Is there a gap in a qutrit chain with the moves 01 ↔ 10, 11 ↔ 21 and 12 ↔ 22?

Each site of an infinite chain has the states |0⟩, |1⟩, |2⟩, and H = Σhᵢ, where hᵢ acts on 2 consecutive sites as 3P₁ + 3P₂ + 3P₃ + P₄, with orthogonal projectors on
P₁: 2|01⟩ − |10⟩
P₂: 2|11⟩ − |21⟩
P₃: |12⟩ − 2|22⟩
P₄: |20⟩
Bound Δ, the infimum of the positive spectrum over all finite defects and domain walls between zero-energy states.

All bounds are rounded outwards (lower ones down, upper ones up). The percentage width comes from the printed bounds, as does the percentage after “at least”, which is rounded down.

The moves conserve the count N(1) + N(2). Up to period 3, the repeating pattern on which no term acts is 0.

Upper bounds. H maps a finite defect in such patterns only to other shapes and positions of it, and any positive level among these is at least Δ (z is the Bloch phase per step, tried at ±1). A search of hundreds of defects for low levels gave these examples:
- …000 1 000… only hops, in steps of 1. On it 5H = 15 − 6z − 6z⁻¹. At z = 1 this is 3/5.
- …000 11 000… reaches more than 1000 shapes. Keeping 3, 10, 40, 200, 1000 of them, always adding the narrowest neighbour (widths up to 3, 6, 21, 101, 501), and minimizing ⟨H²⟩/⟨H⟩, which ignores zero modes, gives Δ ≤ 2.41, 0.366, 0.360, 0.360, 0.360, the last at z = 1.

On 3 sites, h₁+h₂ splits the strings on which it acts into connected classes:
001 010 100 (and 1 more with this spectrum): [[12,−6,0], [−6,15,−6], [0,−6,3]]/5, eigenvalues 0, 9/5, 21/5
011 021 101 110 201 210: [[24,−6,−6,0,0,0], [−6,3,0,0,0,0], [−6,0,15,−6,0,0], [0,0,−6,15,0,−6], [0,0,0,0,17,−6], [0,0,0,−6,−6,6]]/5, eigenvalues 0.108, 0.268, 1.90, 3.62, …
020 (and 2 more with this spectrum): 1
111 121 211 221 (and 1 more with this spectrum): [[24,−6,−6,0], [−6,6,0,−6], [−6,0,15,−6], [0,−6,−6,15]]/5, characteristic polynomial 625x⁴ − 7500x³ + 28125x² − 33750x + 2916, eigenvalues 0.0935, 2.26, 3.74, 5.91
120 220: [[8,−6], [−6,17]]/5, eigenvalues 1, 4

Lower bounds. Let εₘ be the least nonzero level of m consecutive terms with open ends. Terms more than 1 apart commute, so their products are ≥ 0, and ‖h‖ ≤ 3. Squaring the block and adding its translates, as Knabe did, then gives Δ ≥ (mεₘ − 3)/(m − 1), which no length below makes positive. More flexibly, a semidefinite program makes Σᵢⱼhᵢhⱼ/(m − |i − j|) − γΣhᵢ/m + Y⊗1 − 1⊗Y ≥ 0 on the block, where Y acts on the excited states of m − 1 terms, within each class of strings that they connect. Over all translates Y cancels and only distant products are missing, so H² ≥ γH and Δ ≥ γ.
m | largest matrix | εₘ ≥ | in the class of | unknowns in Y | γ | seconds
2 | 6 | 0.0935 | 111 | 4 | fails (≈ −2.8) | 0.03
3 | 16 | 0.1298 | 0112 | 53 | 0.188 | 0.1
4 | 40 | 0.1329 | 00112 | 381 | 0.308 | 0.3
5 | 120 | 0.1331 | 000112 | 2872 | 0.339 | 9
6 | 336 | 0.1331 | 0000112 | – | not run | 0.3

What mattered at m = 4. Each version of that inequality is limited by a worst block state (uncertified), whose products at distance 0, 1, … add up to about the best γ, in units of its energy. With Y = 0 it has 1, 7, 51, 41% of its energy on successive terms, whereas Y forces equal shares.
version | % of its energy in the leading parts of h | products by distance | γ
Y = 0 | P₁: 56, P₂: 41, P₄: 2, P₃: 1 | 2.964, −3.707, 0.130, 0.007 | none
no products beyond distance 1 | P₁: 56, P₄: 25, P₂: 19 | 2.492, −2.670 | none
full | P₁: 51, P₄: 34, P₂: 15 | 2.323, −2.063, 0.041, 0.007 | 0.308

So 0.339 ≤ Δ ≤ 0.360, a width of 5.8% of the upper bound. The level ε₆ ≤ 0.1332, with 64, 30, 5, 1, <1, ≈0% of its energy on successive terms, lies at least 60% below Δ: the ends put it inside the bulk gap.